Bazley's matrices for the lowest Pᵉ state of two particles of masses 3/2 and 1 around a charge 6

In the continuum, with a fixed nucleus, in units of 1/6 bohr and 36 hartree,
H = p₁²/3 + p₂²/2 − 1/r₁ − 1/r₂ + 1/(6r₁₂).
Bound E, the bottom of the spectrum with L = 1 and even parity.

Final and intermediate bounds are rounded outwards (lower ones down, upper ones up), with their coefficients rounded in the safe direction. Gaps come from the printed bounds.

1. No repulsion. The lowest Pᵉ levels Eₖ are −5/16 (2p2p), −35/144 (2p3p), −7/32 (2p4p) and −5/24 (3p2p), with the continuum at −3/16, so E ≥ −0.3125. The radial functions, before normalizing, are
2p of particle 1: r·e^(−3r/4); 2p of particle 2: r·e^(−r/2); 3p of particle 2: (6r − r²)e^(−r/3); 4p of particle 2: (80r − 20r² + r³)e^(−r/4).

2. The matrix B of r₁₂. With x < y the two radii, r₁₂'s Legendre series contains (x²/(3y) + y)P₀ and (x⁴/(7y³) − x²/(3y))P₂. Call the radial integrals Dₖ. For example, particle 1's 2p cloud, spherically averaged, lies at a mean distance r + 40/(9r) − (40/(9r) + 10/3 + r + r²/8)e^(−3r/2) from a point at radius r.
B₁₁ = D₀ − D₂/5 ≈ 6.11829, with D₀ ≈ 6.02191, D₂ = −0.48192
B₁₂ = D₀ − D₂/5 ≈ −1.54106, with D₀ ≈ −1.544073, D₂ ≈ −0.015086
B₂₂ = D₀ − D₂/5 ≈ 13.0347, with D₀ ≈ 12.9679, D₂ ≈ −0.3339
B₁₃ = D₀ − D₂/5 ≈ −0.616902, with D₀ ≈ −0.616792, D₂ ≈ 0.000552
B₂₃ = D₀ − D₂/5 ≈ −3.61604, with D₀ ≈ −3.62731, D₂ ≈ −0.05634
B₃₃ = D₀ − D₂/5 ≈ 23.3097, with D₀ ≈ 23.2669, D₂ ≈ −0.2141

3. Projecting the repulsion. On any span of these states, 1/(6r₁₂) ≥ B⁻¹/6 by Cauchy–Schwarz, while states outside it keep at least the next bare level. With 2p2p alone, B₁₁ ≤ 6.1183 gives E ≥ min(−5/16 + 1/(6·6.1183), −35/144) ≥ −0.28526.
For more states, let M = 6B + diag(1/(Eₖ − e)). By Sylvester's law of inertia, the projected operator has as many levels below e as there are Eₖ < e, less the number of M's negative pivots. Each M below comes from the rounded B, and its pivots have the same signs with the exact B.
With 2p3p added, at e = −0.28463, above one bare level, M ≈ [0.82886, −9.24636; −9.24636, 102.2614] has pivots 0.83, −0.89. So E ≥ −0.28463.
With 2p4p added, at e = −0.28447, above one bare level, M ≈ [1.03368, −9.24636, −3.701412; −9.24636, 102.3544, −21.69624; −3.701412, −21.69624, 155.0743] has pivots 1.03, 19.6, −11.1. So E ≥ −0.28447.
Likewise, at e = −0.22927, above two bare levels, M ≈ [24.69484, −9.24636, −3.701412; −9.24636, 5.6685, −21.69624; −3.701412, −21.69624, 234.9152] has pivots 24.7, 2.21, −7.11, so the second Pᵉ level is at least −0.22927.

4. A trial state. Couple the orbitals r·e^(−8r) (p) and r·e^(−5r) (p), which have ⟨p²⟩ = 64 and 25, and ⟨1/r⟩ = 4 and 5/2.
The first has the potential 1/r − (1/r + 12 + 64r + 512r²/3)e^(−16r), which over the second's radial density (12500r⁴/3)e^(−10r) gives F⁰ ≈ 5/2 − 0.054707 − 0.100998 − 0.103588 − 0.063747 = 2.17696. Slater's other integral is F² ≈ 0.94090, and 1/r₁₂ gives F⁰ − F²/5 ≈ 1.98878.
Multiplying the exponents by t gives ⟨H⟩ ≤ 33.83334t² − 6.168536t, whose minimum at t ≈ 0.09116 proves E ≤ −0.28116.

Result: −0.28447 ≤ E ≤ −0.28116. Relative to the trial energy's rise above step 1, 0.03134, the gaps are 13.1% (one state), 11.1% (two states) and 10.6% (three states). Removing the outer particle within this sector takes between 3.37 and 3.50 hartrees.

Second case. With a fixed nucleus, in units of 1/10 bohr and 100 hartree,
H = p₁²/3 + p₂²/2 − 1/r₁ − 1/r₂ + 1/(10r₁₂).

1. No repulsion. As in the last case.

2. The matrix B of r₁₂. As in the last case.

3. Projecting the repulsion. On any span of these states, 1/(10r₁₂) ≥ B⁻¹/10 by Cauchy–Schwarz, while states outside it keep at least the next bare level. With 2p2p alone, B₁₁ ≤ 6.1183 gives E ≥ min(−5/16 + 1/(10·6.1183), −35/144) ≥ −0.29616.
For more states, let M = 10B + diag(1/(Eₖ − e)).
With 2p3p added, at e = −0.29573, above one bare level, M ≈ [1.55261, −15.41060; −15.41060, 149.3315] has pivots 1.55, −3.63. So E ≥ −0.29573.
With 2p4p added, at e = −0.29561, above one bare level, M ≈ [1.97627, −15.41060, −6.169020; −15.41060, 149.3749, −36.16040; −6.169020, −36.16040, 246.1077] has pivots 1.98, 29.2, −16.3. So E ≥ −0.29561.
Likewise, at e = −0.23476, above two bare levels, M ≈ [48.31951, −15.41060, −6.169020; −15.41060, 9.8005, −36.16040; −6.169020, −36.16040, 295.5580] has pivots 48.3, 4.89, −2.79, so the second Pᵉ level is at least −0.23476.

4. A trial state. Couple the orbitals r·e^(−3r) (p) and r·e^(−2r) (p), which have ⟨p²⟩ = 9 and 4, and ⟨1/r⟩ = 3/2 and 1.
The first has the potential 1/r − (1/r + 9/2 + 9r + 9r²)e^(−6r), which over the second's radial density (128r⁴/3)e^(−4r) gives F⁰ = 1 − 0.0256 − 0.04608 − 0.04608 − 0.027648 = 0.854592. Slater's other integral is F² = 0.38016, and 1/r₁₂ gives F⁰ − F²/5 = 0.77856.
Multiplying the exponents by t gives ⟨H⟩ ≤ 5t² − 2.422144t, whose minimum at t ≈ 0.2422 proves E ≤ −0.29333.

Result: −0.29561 ≤ E ≤ −0.29333. Relative to the trial energy's rise above step 1, 0.01917, the gaps are 14.8% (one state), 12.5% (two states) and 11.9% (three states). Removing the outer particle within this sector takes between 10.58 and 10.82 hartrees.

Third case. With a fixed nucleus, in units of 1/20 bohr and 400 hartree,
H = p₁²/3 + p₂²/2 − 1/r₁ − 1/r₂ + 1/(20r₁₂).

1. No repulsion. As in the last case.

2. The matrix B of r₁₂. As in the last case.

3. Projecting the repulsion. On any span of these states, 1/(20r₁₂) ≥ B⁻¹/20 by Cauchy–Schwarz, while states outside it keep at least the next bare level. With 2p2p alone, B₁₁ ≤ 6.1183 gives E ≥ min(−5/16 + 1/(20·6.1183), −35/144) ≥ −0.304328.
For more states, let M = 20B + diag(1/(Eₖ − e)).
With 2p3p added, at e = −0.304093, above one bare level, M ≈ [3.41730, −30.82120; −30.82120, 277.0774] has pivots 3.42, −0.90. So E ≥ −0.304093.
With 2p4p added, at e = −0.304029, above one bare level, M ≈ [4.31598, −30.82120, −12.338040; −30.82120, 277.0946, −72.32080; −12.338040, −72.32080, 477.9202] has pivots 4.32, 57.0, −8.93. So E ≥ −0.304029.
Likewise, at e = −0.238903, above two bare levels, M ≈ [108.77829, −30.82120, −12.338040; −30.82120, 19.8784, −72.32080; −12.338040, −72.32080, 515.8144] has pivots 109, 11.1, −1.32, so the second Pᵉ level is at least −0.238903.

4. A trial state. Couple the orbitals r·e^(−3r) (p) and r·e^(−2r) (p), which have ⟨p²⟩ = 9 and 4, and ⟨1/r⟩ = 3/2 and 1.
The first has the potential 1/r − (1/r + 9/2 + 9r + 9r²)e^(−6r), which over the second's radial density (128r⁴/3)e^(−4r) gives F⁰ = 1 − 0.0256 − 0.04608 − 0.04608 − 0.027648 = 0.854592. Slater's other integral is F² = 0.38016, and 1/r₁₂ gives F⁰ − F²/5 = 0.77856.
Multiplying the exponents by t gives ⟨H⟩ ≤ 5t² − 2.461072t, whose minimum at t ≈ 0.2461 proves E ≤ −0.302843.

Result: −0.304029 ≤ E ≤ −0.302843. Relative to the trial energy's rise above step 1, 0.009657, the gaps are 15.4% (one state), 12.9% (two states) and 12.3% (three states). Removing the outer particle within this sector takes between 46.13 and 46.62 hartrees.